Random springs in a harmonic square lattice: the zero-point energy

Atoms of mass 1 on the infinite square lattice have one displacement x each. A site has 4 neighbours. A bond costs ½K(x_i − x_j)², with K = 1, and each site has a tether ½x². Independently, with probability 3/4, each bond has its stiffness multiplied by 4.
Bound the quantum ground-state energy per atom, e, with ħ = 1.

Bounds and ranges, including those in percent, are rounded outwards (lower ends down, upper ends up). Gaps and other percentages come from the printed bounds.

Let ξ = 1 or 4 be the factor on a bond's stiffness, so that ξ_k = ⟨ξᵏ⟩ = 13/4, 49/4, 193/4, 769/4. With D the force-constant matrix in mass-weighted coordinates, e = ½ tr √D per atom. This is 1.09226 to 1.09227 if every ξ = 1, and 1.98983 to 1.98984 if every ξ = 4. It is jointly concave in the ξ's and, as a trace norm, jointly convex in their square roots. By Jensen's inequality, the uniform crystal with ξ = 13/4 gives e ≤ 1.8082, and that with ξ = 49/16 = ⟨√ξ⟩² gives e ≥ 1.7597. Raising one ξ lowers D^(−1/2), and with it the slope of e in any other, so e is also concave in the probability. Two pure domains thus give e ≥ 1/4 × 1.09226 + 3/4 × 1.98983 ≥ 1.7654.

At most μ₀ = 1 mode per atom can have ω > 0. The moments μ_k = tr Dᵏ per atom are sums over closed walks on the springs. Staying on one has the weight K(1/m_i + 1/m_j), and stepping to another at the same atom ±K/m (a tether is a spring with one end fixed). Using one bond j times brings a factor ξ_j:
μ₁ = 1 + 4ξ₁ = 14
μ₂ = 1 + 8ξ₁ + 8ξ₂ + 12ξ₁² = 1007/4
μ₃ = 1 + 12ξ₁ + 24ξ₂ + 36ξ₁² + 16ξ₃ + 72ξ₁ξ₂ + 24ξ₁³ = 41413/8
μ₄ = 1 + 16ξ₁ + 48ξ₂ + 72ξ₁² + 64ξ₃ + 288ξ₁ξ₂ + 96ξ₁³ + 32ξ₄ + 192ξ₁ξ₃ + 108ξ₂² + 312ξ₁²ξ₂ + 32ξ₁⁴ = 462631/4

Now 2e sums ω over the modes, and μ_k sums ω²ᵏ. By Hölder's inequality, e ≤ ½√(μ₀μ₁) ≤ 1.8709 and e ≥ ½√(μ₁³/μ₂) ≥ 1.6507. Polynomials that are nonnegative for ω ≥ 0 and have no odd power beyond ω, summed over the modes, do better:
(ω − 3)²(ω − 5)²(ω² + 16ω + 79) = ω⁶ − 83ω⁴ + 3811ω² − 15360ω + 17775 ≥ 0, so 30720e ≤ 17775μ₀ + 3811μ₁ − 83μ₂ + μ₃, or e ≤ 1.8038.
ω(ω − 3)²(ω − 5)²(79ω³ + 1264ω² + 7201ω + 15360) = 79ω⁸ − 5597ω⁶ + 145549ω⁴ − 2066175ω² + 3456000ω ≥ 0, so 6912000e ≥ 2066175μ₁ − 145549μ₂ + 5597μ₃ − 79μ₄, or e ≥ 1.7536.

Such polynomials with n double roots need the moments up to μ_2n, and the best roots are Gauss nodes. The moments are exact, from an expansion in the fluctuations of ξ with the listed number of terms.
n | μ_2n/μ_(2n−1) | terms | e ≥ | e ≤ | gap/upper bound | seconds from n − 1 to n
2 | 22.3 | 111 | 1.756 | 1.803 | 2.6% | 0.002
3 | 24.6 | 819 | 1.7799 | 1.7940 | 0.79% | 0.004
4 | 26.0 | 5708 | 1.7869 | 1.7923 | 0.30% | 0.01
5 | 26.8 | 38428 | 1.78953 | 1.79174 | 0.12% | 0.1
6 | 27.4 | 253320 | 1.79063 | 1.79158 | 0.053% | 0.8
7 | 27.8 | 1647180 | 1.79110 | 1.79153 | 0.024% | 9
In all, 1.79110 ≤ e ≤ 1.79153.

The random mixture lies 1.45% to 1.48% above two pure domains. At other probabilities, with n = 6:
probability | μ₁ | μ₂ | e ≥ | e ≤ | excess over domains
0.1 | 6.2 | 51.68 | 1.19442 | 1.19499 | 1.04% to 1.10%
0.25 | 8 | 89.75 | 1.34275 | 1.34360 | 1.98% to 2.05%
0.5 | 11 | 164 | 1.57560 | 1.57658 | 2.24% to 2.31%
0.9 | 15.8 | 310.88 | 1.91155 | 1.91247 | 0.60% to 0.66%